Effective mass along ∇z from the ground state's density, in a tetragonal lattice with space group P4₃

In the infinite continuum, H = −∇² + (∇²√ρ)/√ρ has ground state √ρ, where

ρ = 1 + 0.35 C₁ + 0.35 C₂
C₁ = sin x sin z + sin y cos z
C₂ = sin(x + y) sin z − sin(x − y) cos z

The coordinates are the phases of the reciprocal basis vectors, in which ∇² = ∂x² + ∂y² + 1.5∂z². For small k along ∇z the lowest band is φ|k|². Bound φ = m/m*, which is also a mean-field condensate's superfluid fraction at this density.

Bounds and percentage ranges are rounded outwards (lower limits down, upper ones up). Percentages come from the printed numbers.

For periodic u, the state √ρ exp(iκ(z + u)) has energy κ²J, where J = ⟨ρ|∇(z + u)|²⟩ is a mean over the cell. The best u is exact to order κ², so φ = min J/1.5. Subdividing the cell proves 0.18 ≤ ρ ≤ 1.82, so φ ≥ 0.18. By Cauchy–Schwarz, any conserved current also gives a lower bound. A uniform one gives φ ≥ 1/⟨1/ρ⟩ ≥ 0.84, and straight streamlines (Leggett) the mean of each line's harmonic mean, φ ≥ 0.85. At fixed z, ρ averages to 1, so no u(z) improves on φ ≤ 1.

Any u has a residual r = ∇·ρ∇(z + u), and correcting it would lower J by exactly ⟨r (−∇·ρ∇)⁻¹ r⟩. Replacing ρ there by its extremes puts the minimum between J − R/0.18 and J − R/1.82, where R = ⟨r (−∇²)⁻¹ r⟩. These twelve waves are needed, with −∇²f = tf:

wave | t | mean square
f₁ = sin x cos z − sin y sin z | 2.5 | 1/2
f₂ = sin(x + y) cos z + sin(x − y) sin z | 3.5 | 1/2
f₃ = cos x + cos y | 1 | 1
f₄ = cos(2x − y) + cos(x + 2y) | 5 | 1
f₅ = cos x cos 2z − cos y cos 2z | 7 | 1/2
f₆ = cos x sin 2z − cos y sin 2z | 7 | 1/2
f₇ = sin x sin y cos 2z | 8 | 1/8
f₈ = cos 2x cos 2z − cos 2y cos 2z | 10 | 1/2
f₉ = cos 2x sin 2z − cos 2y sin 2z | 10 | 1/2
f₁₀ = cos(2x + y) sin 2z − cos(x − 2y) sin 2z | 11 | 1/2
f₁₁ = cos(2x − y) cos 2z − cos(x + 2y) cos 2z | 11 | 1/2
f₁₂ = sin 2x sin 2y sin 2z | 14 | 1/8

∇z·∇C₁ = 1.5 f₁ and ∇z·∇C₂ = 1.5 f₂. So u = 0 has r = 0.525 f₁ + 0.525 f₂ and R = 0.525²×(1/2)/2.5 + 0.525²×(1/2)/3.5 ≈ 0.09450, giving 0.650 ≤ φ ≤ 0.966, which gains nothing from below. Next vary u in f₁ and f₂.

−∇·(C₁∇f₁) = 4 f₇ − (5/4) f₉
−∇·(C₂∇f₁) = (1/2) f₄ + (3/4) f₅ − (3/4) f₆ − (5/4) f₁₀ + (5/4) f₁₁
−∇·(C₁∇f₂) = (1/4) f₃ − (3/4) f₄ + f₅ − f₆ − (3/2) f₁₀ + (3/2) f₁₁
−∇·(C₂∇f₂) = (5/2) f₈ + (7/2) f₁₂

With coefficients c₁ and c₂, J = 1.5 − 0.525 c₁ − 0.525 c₂ + 1.25 c₁² + 1.75 c₂². Near its minimum, u = 0.21 f₁ + 0.15 f₂ has J ≈ 1.4055 and
r = −0.013125 f₃ + 0.002625 f₄ − 0.107625 f₅ + 0.107625 f₆ − 0.294 f₇ − 0.13125 f₈ + 0.091875 f₉ + 0.170625 f₁₀ − 0.170625 f₁₁ − 0.18375 f₁₂.
Then R ≈ 0.00741 (its largest parts being 18% from f₇, 18% from f₁₀ and 18% from f₁₁), so 0.909 ≤ φ ≤ 0.935. The best u has the symmetry of ∇z·∇ρ, and all such waves up to a cutoff give:

symmetrized waves in u | J/1.5 ≤ | φ ≥ | φ ≤ | width/(1 − φ) | time
6 with t ≤ 3.5 | 0.937 | 0.909 | 0.935 | 38% | 1 ms
15 with t ≤ 6.5 | 0.937 | 0.909 | 0.935 | 38% | 5 ms
37 with t ≤ 11.5 | 0.9319 | 0.9272 | 0.9314 | 6.1% | 2 ms
85 with t ≤ 21.5 | 0.9311 | 0.9296 | 0.9309 | 1.9% | 8 ms
190 with t ≤ 37 | 0.93072 | 0.93053 | 0.93070 | 0.25% | 9 ms
420 with t ≤ 62.5 | 0.930669 | 0.930648 | 0.930667 | 0.027% | 31 ms

So 1.074498 ≤ m*/m ≤ 1.074521. The table's percentages take 1 − φ as 0.069333. Second order in ρ − 1 gives 1 − 0.09450/1.5, which is provably too high, by 9.1% to 9.2% of 1 − φ. Along ∇x, φ lies in [0.9676, 0.9678], so that direction is lighter.

Changing the modulation gives:

ρ | second order | certified φ
1 + 0.175 C₁ + 0.175 C₂ | 0.9843 | [0.9839, 0.9840]
1 + 0.35 C₂ | 0.9738 | [0.9729, 0.9730]
1 + 0.35 C₁ | 0.9633 | [0.9619, 0.9620]